Casimir bounds for spins 3/2 on a nonagonal bipyramid

All 11 sites have spin s = 3/2. H = Σ J Sᵢ·Sⱼ over 27 bonds:
J = 1 on the path 1–2–…–10, 1–9, 1–10, 1–11, 2–10, 2–11, 3–10, 3–11, 4–10, 4–11, 5–10, 5–11, 6–10, 6–11, 7–10, 7–11, 8–10, 8–11, 9–11
Bound E₀, the lowest of its 4,194,304 energies, by splitting H into solvable pieces.

Bounds are rounded outwards (lower ones down, upper ones up). Gaps, the slack and its shares come from the printed numbers.

If H is a sum of pieces, E₀ is at least the sum of their lowest eigenvalues. S(A) sums the spins on the sites A, so S(A)² = Σ s(s+1) + 2Σ Sᵢ·Sⱼ. Two such spins of sizes a and b, coupled to c (written a ⊗ b → c), have S(A)·S(B) = [c(c+1) − a(a+1) − b(b+1)]/2. Images are under the 36 symmetries generated by (2 9)(3 8)(4 7)(5 6), (10 11) and (1 2 3 4 5 6 7 8 9).

Minimizing each bond, E₀ ≥ −27×(3/2)×(3/2 + 1) = −101.25. That would need S₁₀·S(1…9) = −9×3.75 = −33.75, below its minimum −21.75.

A star is a site with some of its neighbours. A linear program shares the couplings among stars:
  0.5 S₁₀·S(1…9) ≥ −0.5×(3/2)×(27/2 + 1) = −10.875; likewise S₁₁·S(1…9)
  0.5 S₁·S(2,9,10,11) ≥ −0.5×(3/2)×(6 + 1) = −5.25 [9 images]
Pairs in several pieces get their full J: 2×0.5 = 1 on 1–2, 1–10 (and pairs equivalent by symmetry). So E₀ ≥ −2×10.875 − 9×5.25 = −69. No weights do better: ⟨Sᵢ·Sⱼ⟩ = −17/6 on 1–2; −29/12 on 1–10 (and images) obeys all such inequalities at this energy. But it makes S(1,2,10)² = 11.25 + 2×(−17/6 − 2×29/12) = −49/12, below its minimum 0.75.

Adding triangles:
  0.25 S(1,2,10)² ≥ 0.25×(1/2)×(3/2) = 0.1875 [18 images]
Pairs in several pieces get their full J: 2×0.5 = 1 on 1–2, 1–10 (and pairs equivalent by symmetry). Subtract the squares' s(s+1) terms, 13.5×3.75 = 50.625. So E₀ ≥ 18×0.1875 − 50.625 = −47.25. Bicliques such as S(10,11)·S(1…9) gain nothing.

S(A)², S(B)² and S(A)·S(B) commute, so mixed pieces are solvable too, bonded or not:
  (37/125) S(10,11)·S(1…9) − (621/1000) S(10,11)² + (13/250) S(1…9)² is least at 3 ⊗ 17/2 → 11/2: (37/125)×(−57/2) − (621/1000)×12 + (13/250)×(323/4) = −11689/1000
  −(1/100) S₁·S(3,4,5,6,10) + (3/1000) S(3,4,5,6,10)² is least at 3/2 ⊗ 5/2 → 4: −(1/100)×(15/4) + (3/1000)×(35/4) = −9/800 [36 images]
  −(19/500) S₁·S(3,4,5,8,10) + (1/125) S(3,4,5,8,10)² is least at 3/2 ⊗ 7/2 → 5: −(19/500)×(21/4) + (1/125)×(63/4) = −147/2000 [36 images]
  (87/250) S₁·S(2,9,10,11) + (69/1000) S(2,9,10,11)² is least at 3/2 ⊗ 3 → 3/2: (87/250)×(−6) + (69/1000)×12 = −63/50 [9 images]
  −(1/100) S₁·S₃ ≥ −(1/100)×(3/2)×(3/2) = −9/400; likewise S₁·S₈, S₂·S₄, S₂·S₉, S₃·S₅, S₄·S₆, S₅·S₇, S₆·S₈ and S₇·S₉
Pairs in several pieces get their full J: 2×87/250 + 13/125 + 8×2/125 + 12×3/500 = 1 on 1–2; 69/500 + 13/125 + 4×2/125 + 8×3/500 − 5×1/100 − 8×19/500 = 0 on 1–3; 13/125 + 4×2/125 + 4×3/500 − 4×1/100 − 4×19/500 = 0 on 1–4; 13/125 + 8×2/125 − 8×1/100 − 4×19/500 = 0 on 1–5; 87/250 + 37/125 + 2×69/500 + 8×2/125 + 8×3/500 − 2×1/100 − 2×19/500 = 1 on 1–10; 9×69/500 − 621/500 = 0 on 10–11 (and pairs equivalent by symmetry). Subtract the squares' s(s+1) terms, (369/100)×(15/4) = 1107/80. So E₀ ≥ −11689/1000 − 36×9/800 − 36×147/2000 − 9×63/50 − 9×9/400 − 1107/80 = −1003/25.

Any state's mean energy bounds E₀ from above. A collinear state with 2, 3, 5, 7, 9 down frustrates 1–10, 1–11, 2–3, 4–10, 4–11, 6–10, 6–11, 8–10, 8–11 and gives −18×2.25 + 9×2.25 = −20.25. In a coupled state Sᵢ acts as gᵢS(A) (projection theorem), with g = 1 at first. Joining A to B adds the energy K times the product S(A)·S(B), where K = Σ J gᵢgⱼ over the bonds between them:
  Align S(1,6,8) to 9/2: g = 1/3.
  Align S(2,4) to 3: g = 1/2.
  Align S(5,7,9) to 9/2: g = 1/3.
  Align S(10,11) to 3: g = 1/2.
  S(2,4) with S₃, 3 ⊗ 3/2 → 5/2: product (8.75 − 12 − 3.75)/2 = −3.5, K = 2×1×(1/2) = 1, energy −3.5; g scales by (12 − 3.5)/8.75 = 34/35 and 1/35.
  S(1,6,8) with S(5,7,9), 9/2 ⊗ 9/2 → 4: product (20 − 24.75 − 24.75)/2 = −14.75, K = 5×1×(1/3)×(1/3) = 5/9, energy −295/36; g scales by 1/2 and 1/2.
  S(1,5…9) with S(2,3,4), 4 ⊗ 5/2 → 13/2: product (48.75 − 20 − 8.75)/2 = 10, K = 2×1×(1/6)×(17/35) = 17/105, energy 34/21; g scales by (20 + 10)/48.75 = 8/13 and 5/13.
  S(1…9) with S(10,11), 13/2 ⊗ 3 → 7/2: product (15.75 − 48.75 − 12)/2 = −22.5, K = 12×1×(4/39)×(1/2) + 4×1×(17/91)×(1/2) + 2×1×(1/91)×(1/2) = 1, energy −22.5.
So E₀ ≤ −3.5 − 295/36 + 34/21 − 22.5 = −8209/252, with S = 7/2.

method | certified E₀ | relative gap to −35.293
27 bonds | ≥ −101.250 | 187%
+ 1103 stars | ≥ −69.000 | 95.5%
+ 18 triangles | ≥ −47.250 | 34%
+ 529 bicliques | ≥ −47.250 | 34%
91 pieces as above | ≥ −40.120 | 14%
best mixed pieces found on pairs, ≤ 6 connected sites, stars or bicliques (<0.1 s) | ≥ −40.065 | 14%
SDP, ⟨O†O⟩ ≥ 0 for O linear in the spins (6 moments, <0.1 s) | ≥ −49.115 | 39%
SDP, O quadratic (92 moments, 0.1 s) | ≥ −36.587 | 3.7%
collinear | ≤ −20.250 | 43%
coupled | ≤ −32.575 | 7.7%
matrix-product state (80 multiplets kept, S = 5/2, 4 s) | ≤ −35.293 | 0

Uncertified ⟨Sᵢ·Sⱼ⟩, averaged over images, in the matrix-product state (coupled state in brackets): −1.75 (−1.12) on 1–2, −1.08 (−1.25) on 1–10. The last split's slack, −35.293 + 40.12 = 4.827, divides among its pieces by how far their means in that state (from unrounded correlations) exceed their minima:
piece | mean | minimum | share with images
0.348 S₁·S(2,9,10,11) + 0.069 S(2,9,10,11)² | −0.998 | −1.26 | 49%
−0.038 S₁·S(3,4,5,8,10) + 0.008 S(3,4,5,8,10)² | −0.0287 | −0.0735 | 33%
−0.01 S₁·S(3,4,5,6,10) + 0.003 S(3,4,5,6,10)² | 0.002 | −9/800 | 10%
0.296 S(10,11)·S(1…9) − 0.621 S(10,11)² + 0.052 S(1…9)² | −11.36 | −11.689 | 7%
−0.01 S₁·S₃ | −0.017 | −0.0225 | 1%